Sturmian bounds for He₂H₆⁹⁺ as a piece of the diamond lattice

Nuclei 1–8, of charges 1, 1, 2, 1, 1, 2, 1, 1, are fixed at (0,1,2), (1,0,3), (1,2,1), (2,1,0), (3,0,1), (4,1,2), (4,3,0) and (5,2,1), in units of 0.6/√3. An electron in ℝ³, at distances r₁, …, r₈ from them, has H = −½Δ − 1/r₁ − 1/r₂ − 2/r₃ − 1/r₄ − 1/r₅ − 2/r₆ − 1/r₇ − 1/r₈ in atomic units. We enclose its ground energy E.

Bounds are rounded outwards (lower ones down, upper ones up), and the ratios Mv/v up for E's lower bound and down for its upper one. Gaps and percentages of −E come from the printed bounds.

The point group C₂ makes the sites within {1,8}, {2,7}, {3,6} and {4,5} equivalent. The table gives the distances Rᵢⱼ, the potential of the other charges Zⱼ, and ⟨H⟩ (rounded up) in each nucleus's own 1s orbital. Distances, overlaps and matrices are shown rounded, but used unrounded.
site | to 1 | to 2 | to 3 | to 4 | to 5 | to 6 | to 7 | to 8 | Σ Zⱼ/Rᵢⱼ | 1s energy
1 | 0 | 0.6 | 0.6 | 0.980 | 1.15 | 1.39 | 1.70 | 1.8 | 9.48 | −6.78
2 | 0.6 | 0 | 0.980 | 1.15 | 0.980 | 1.15 | 1.8 | 1.70 | 8.48 | −6.66
3 | 0.6 | 0.980 | 0 | 0.6 | 0.980 | 1.15 | 1.15 | 1.39 | 8.71 | −9.82
4 | 0.980 | 1.15 | 0.6 | 0 | 0.6 | 0.980 | 0.980 | 1.15 | 10.8 | −7.39
Site 3 gives E ≤ −9.82, and merging all 10 units of charge gives E ≥ −50.

In the inner product of −½Δ + k²/2, k/rᵢ = Σₙ Pᵢₙ/n, where Pᵢₙ projects on the n² Sturmians of shell n about site i (hydrogen orbitals, all with exponent k). So H ≥ −k²/2 exactly when K = Σ ZᵢPᵢₙ/n is at most k (Birman–Schwinger). Past shell N, replacing 1/n by 1/(N+1) raises K and gives a lower bound on E, while replacing it by 0 gives an upper bound. As Σₙ Pᵢₙ = 1, either leaves a finite matrix.

For N = 1, K ≤ 5 + ½Σ ZᵢPᵢ₁, and that sum's nonzero eigenvalues are those of Mᵢⱼ = S(Rᵢⱼ)Zⱼ, with the overlap S(R) = (1+kR)e^(−kR). For a positive v, the top one lies between the least and greatest (Mv)ᵢ/vᵢ (Collatz–Wielandt). At k = 6.1, S(0.6) = 0.120, S(0.980) = 0.018, S(1.15) = 0.0072, S(1.39) = 0.0020 and the rest are under 0.0005. Here are M, with its columns summed over equivalent sites, and a v:
M | 1,8 | 2,7 | 3,6 | 4,5 | v | Mv/v
1 | 1.000 | 0.120 | 0.244 | 0.025 | 1 | 1.634
2 | 0.120 | 1.000 | 0.050 | 0.025 | 1 | 1.246
3 | 0.122 | 0.025 | 2.014 | 0.138 | 2 | 2.157
4 | 0.025 | 0.025 | 0.275 | 1.120 | 1 | 1.721
So K ≤ 5 + 2.157/2 ≤ 6.1, and E ≥ −18.605.
For the upper bound, K ≥ Σ ZᵢPᵢ₁. At k = 3.2, S(0.6) = 0.428, S(0.980) = 0.180, S(1.15) = 0.118, S(1.39) = 0.064, S(1.70) = 0.028 and S(1.8) = 0.021. Here are M, with its columns summed over equivalent sites, and a v:
M | 1,8 | 2,7 | 3,6 | 4,5 | v | Mv/v
1 | 1.021 | 0.456 | 0.985 | 0.298 | 4 | 3.213
2 | 0.456 | 1.021 | 0.596 | 0.298 | 3 | 3.319
3 | 0.493 | 0.298 | 2.237 | 0.608 | 6 | 3.220
4 | 0.298 | 0.298 | 1.216 | 1.428 | 5 | 3.304
So K reaches 3.213 ≥ 3.2, and E ≤ −5.12.

More shells, with k tuned, give these bounds in interval arithmetic. Only functions invariant under C₂ are needed, as the ground state is positive.
N | functions | tail 10/(N+1) | lower | upper | gap/(−E) | time
1 | 4 | 5 | −18.3 | −5.1 | 115% | 20 ms
2 | 20 | 10/3 | −12.8 | −8.2 | 40% | 10 ms
3 | 56 | 5/2 | −11.8 | −10.2 | 14% | 20 ms
4 | 120 | 2 | −11.54 | −11.14 | 3.5% | 40 ms
6 | 364 | 10/7 | −11.468 | −11.388 | 0.70% | 90 ms
8 | 816 | 10/9 | −11.454 | −11.421 | 0.29% | 0.5 s
10 | 1540 | 10/11 | −11.449 | −11.431 | 0.16% | 2.1 s
From N = 6 to 10 the gap falls like N^−2.9. The upper bound passes site 3's −9.82 by N = 3. An uncertified Ritz calculation in 398 Gaussians gives −11.442.

A cut only misprices the weight beyond it. Here, uncertified, are the N = 10 trial state's weights ⟨Pᵢₙ⟩ in percent, the Gaussians' ⟨1/rᵢ⟩ = −∂E/∂Zᵢ, and the same derivative of the N = 2 lower bound.
site | n=1 | 2 | 3 | 4 | 5 | n>5 | ⟨1/rᵢ⟩ | at N=2
1 | 7.4 | 24.3 | 33.0 | 21.4 | 8.5 | 5.4 | 1.15 | 1.60
2 | 4.3 | 19.6 | 37.7 | 27.7 | 6.5 | 4.2 | 1.06 | 1.42
3 | 27.2 | 32.5 | 24.6 | 10.9 | 2.5 | 2.3 | 1.66 | 2.40
4 | 23.2 | 43.5 | 25.0 | 5.0 | 1.6 | 1.7 | 1.65 | 1.85
So ⟨−½Δ⟩ ≈ −11.44 + 2×1.15 + 2×1.06 + 4×1.66 + 2×1.65 ≈ 2.9. Cutting only some sites from 8 shells to 2 drops the lower bound from −11.46 to −11.73 for {2,7} (2.4% of −E), −11.72 for {1,8} (2.3%), −11.71 for {3,6} (2.2%) and −11.53 for {4,5} (0.61%).